An exciton in a parabolic dot, at coupling 0.75

In the 3D continuum and in oscillator units, H = Σ (pᵢ² + rᵢ²)/2 + 0.75Σ qᵢqⱼ/rᵢⱼ, with each pair counted once, q = −1 for one particle and q = 1 for one, and no exchange symmetry imposed. Bound the lowest energy E.

Final and intermediate bounds are rounded outwards (lower ones down, upper ones up). Gaps come from the printed numbers.

1. Hall and Post's identity. Σ pᵢ² = ((Σ pᵢ)² + Σ (pᵢ − pⱼ)²)/2, and the same holds for positions. A pair has r = rᵢⱼ, −i∇ = (pᵢ − pⱼ)/2 and g = qᵢqⱼ times the coupling. H is the centre of mass, at 3/2, plus h = −∇² + r²/4 + g/r, with g = −0.75 for one +− pair. Replacing each h by its lowest level bounds E from below. That is an s level, so only s levels count here. At g = 0 the first two are 3/2 and 7/2. In the first, ⟨1/r⟩ = √(2/π), which is between 0.79788 and 0.79789, ⟨r⟩ is twice that, and 1/r has the variance 1 − 2/π < 0.3634.

2. Shared kinetic energy. An attraction can take a share t of the kinetic energy, which makes a hydrogen atom at −g²/(4t) and leaves an oscillator scaled by √(1 − t).
g = −0.75: h ≥ 1.5·√0.6 − 0.75²/(4·0.4) ≥ 0.81033
So E ≥ 3/2 + 0.81033 ≥ 2.3103.

3. Temple's inequality. In the ground state at g = 0, h has the mean 3/2 + g√(2/π) and the variance g²(1 − 2/π). If the mean is below the second s level, the lowest is at least mean − variance/(second − mean). A repulsion only raises levels, and for an attraction, Weyl's inequality bounds the second s level by the oscillator's second plus the atom's first.
g = −0.75: the second s level is at least 3.5·√0.74 − 0.75²/(4·0.26) ≥ 2.469, and the mean is between 0.90158 and 0.90159, so h ≥ 0.90158 − 0.3634·0.75²/(2.469 − 0.90159) ≥ 0.77116, and step 2's value stays.
So Temple's inequality gains nothing here.

4. A squeezed Gaussian. Any state's mean energy bounds E from above. Take the ground state without charges, and multiply the variance of each relative (Jacobi) mode by some u, which makes its energy 0.75(u + 1/u). A pair whose variance is multiplied by s has ⟨1/r⟩ = √(2/π)/√s. Take u = 0.8 for the motion of one sign against the other.
The relative oscillators give 0.75·(0.8 + 1/0.8) = 1.5375, and the charges 0.75·√(2/π)·(−1/√0.8) ≤ −0.66904. So E ≤ 3/2 + 1.5375 − 0.66904 ≤ 2.3685.

Result: 2.3103 ≤ E ≤ 2.3685. The gap is 9.7% of the attraction in the free ground state, 0.75·√(2/π) ≈ 0.598. So the charges lower the energy from 3.

Second case. H = Σ (pᵢ² + rᵢ²)/2 + Σ qᵢqⱼ/rᵢⱼ, with each pair counted once, q = −1 for one particle and q = 1 for one, and no exchange symmetry imposed.

1. Hall and Post's identity. H is the centre of mass, at 3/2, plus h = −∇² + r²/4 + g/r, with g = −1 for one +− pair.

2. Shared kinetic energy.
g = −1: h ≥ 1.5·√0.5 − 1²/(4·0.5) ≥ 0.56066
So E ≥ 3/2 + 0.56066 ≥ 2.0606.

3. Temple's inequality.
g = −1: the second s level is at least 3.5·√0.66 − 1²/(4·0.34) ≥ 2.108, and the mean is between 0.70211 and 0.70212, so h ≥ 0.70211 − 0.3634·1²/(2.108 − 0.70212) ≥ 0.44362, and step 2's value stays.
So Temple's inequality gains nothing here.

4. A squeezed Gaussian. Take u = 0.74 for the motion of one sign against the other.
The relative oscillators give 0.75·(0.74 + 1/0.74) ≤ 1.56852, and the charges √(2/π)·(−1/√0.74) ≤ −0.92752. So E ≤ 3/2 + 1.56852 − 0.92752 = 2.141.

Result: 2.0606 ≤ E ≤ 2.141. The gap is 10.1% of the attraction in the free ground state, √(2/π) ≈ 0.798. So the charges lower the energy from 3.

Third case. H = Σ (pᵢ² + rᵢ²)/2 + 1.4Σ qᵢqⱼ/rᵢⱼ, with each pair counted once, q = −1 for one particle and q = 1 for one, and no exchange symmetry imposed.

1. Hall and Post's identity. H is the centre of mass, at 3/2, plus h = −∇² + r²/4 + g/r, with g = −1.4 for one +− pair.

2. Shared kinetic energy.
g = −1.4: h ≥ 1.5·√0.4 − 1.4²/(4·0.6) ≥ 0.1320
So E ≥ 3/2 + 0.1320 = 1.632.

3. Temple's inequality.
g = −1.4: the second s level is at least 3.5·√0.55 − 1.4²/(4·0.45) ≥ 1.506, and the mean is between 0.3829 and 0.3830, so h ≥ 0.3829 − 0.3634·1.4²/(1.506 − 0.3830) ≥ −0.2514, and step 2's value stays.
So Temple's inequality gains nothing here.

4. A squeezed Gaussian. Take u = 0.6 for the motion of one sign against the other.
The relative oscillators give 0.75·(0.6 + 1/0.6) = 1.7, and the charges 1.4·√(2/π)·(−1/√0.6) ≤ −1.4420. So E ≤ 3/2 + 1.7 − 1.4420 = 1.758.

Result: 1.632 ≤ E ≤ 1.758. The gap is 11.25% of the attraction in the free ground state, 1.4·√(2/π) ≈ 1.12. So the charges lower the energy from 3.